The transverse-field Ising model on a polyhedron of 12 triangles and 1 quadrilateral, at Γ = 3

With Pauli matrices on 9 sites, H = C − Γ Σ Xᵢ and C = Σ J ZᵢZⱼ over 20 bonds:
J = −1 on the path 1–2–…–9, 1–3, 1–5, 1–6, 2–4, 2–6, 3–5, 4–7, 4–8, 5–8, 5–9, 6–9, 7–9
Bound the lowest energy E₀.

Bounds are rounded outwards (lower ones down, upper ones up), and the values g(b) are rounded down before they are summed. Errors come from the printed bounds.

C is least, −20, in 2 configurations, such as all up. So −20 − 9×3 = −47 ≤ E₀ ≤ −27, the energy with every X = 1. Give each site half of its bonds' energy, of size at most ½Σ|J|. Xᵢ anticommutes with that, so E₀ ≥ −6×√(3² + 2²) − 2×√(3² + 2.5²) − √(3² + 3²) ≥ −33.687.

No off-diagonal element is positive, so E₀ ≥ min Hψ/ψ over configurations, for any ψ > 0 (Barta). Take ψ = r^(C/2) with r = 0.836. If flipping site i raises C by 2bᵢ, then Hψ/ψ = Σ g(bᵢ) with g(b) = −b/2 − 3×0.836ᵇ, which is at least −4.025 at b = 6, −3.726 at 5, −3.466 at 4, −3.253 at 3, −3.097 at 2, −3.008 at 1, −3 at 0, −3.089 at −1, −3.293 at −2, −3.635 at −3, −4.142 at −4, −4.847 at −5, −5.788 at −6. The worst configuration at each value of C:
C | configurations | down spins of the worst | Hψ/ψ
−20 | 2 | {} | g(6) + 2g(5) + 6g(4) ≥ −32.273
−12 | 12 | {2} | g(6) + 3g(4) + 2g(3) + 2g(2) + g(−4) ≥ −31.265
−10 | 4 | {4} | g(5) + 3g(4) + 4g(2) + g(−5) ≥ −31.359
−8 | 18 | {5} | 2g(4) + 2g(3) + 4g(2) + g(−6) ≥ −31.614
−6 | 32 | {3,4} | g(5) + g(4) + 4g(2) + g(0) + g(−2) + g(−3) ≥ −29.508
−4 | 34 | {2,7} | g(6) + 4g(2) + 2g(1) + 2g(−4) ≥ −30.713
−2 | 88 | {1,4} | g(4) + g(3) + 3g(2) + 2g(0) + g(−4) + g(−5) ≥ −30.999
0 | 92 | {2,5} | g(4) + 2g(2) + 2g(1) + 2g(0) + g(−4) + g(−6) ≥ −31.606
2 | 96 | {1,4,8} | g(3) + g(2) + 4g(0) + g(−2) + g(−3) + g(−4) ≥ −29.42
4 | 80 | {1,4,6} | 2g(2) + 3g(0) + 2g(−2) + g(−3) + g(−5) ≥ −30.262
6 | 36 | {3,6,8} | g(1) + 5g(0) + 2g(−4) + g(−5) ≥ −31.139
8 | 18 | {2,5,7} | 4g(0) + 2g(−1) + 2g(−4) + g(−6) ≥ −32.25
So Barta's bound is E₀ ≥ −32.273.

The eigenvector certifies −30.00629 ≤ E₀ ≤ −30.00628. It has mean X ≈ 0.79, and weight ≈ 0.22 on the 2 minima of C. Optimized Barta and Rayleigh bounds, with sizes counted after symmetry, and errors from that upper end relative to the 3.00628 that it gains below −27:
  log ψ ∝ C (1 parameter): −32.261 (75%) and −29.813 (6.4%)
  a weight per bond (6 parameters): −31.877 (62%) and −29.819 (6.2%)
  + ZᵢZⱼ at distance 2 (13 parameters): −30.745 (25%) and −29.979 (0.91%)
  + any function of each bᵢ (24 parameters): −30.139 (4.4%) and −30.0042 (0.069%)
Minimizing ⟨H⟩ subject only to ⟨O†O⟩ ≥ 0 needs no enumeration. It gives −30.452 (15%; 43 moments) with O spanned by 1 and single Paulis, −30.452 (15%; 109 moments) with bond ZZ too and −30.034 (0.92%; 749 moments, 0.9 s) with all bond strings.

The two simple lower bounds at other fields, each retuned:
Γ | anticommutation ≥ | r | Barta ≥ | E₀ ≤
0.25 | −20.13 | 0.53 | −20.15 | −20.06
1 | −21.97 | 0.673 | −21.60 | −21.03
10 | −92.25 | 0.9491 | −91.41 | −90.55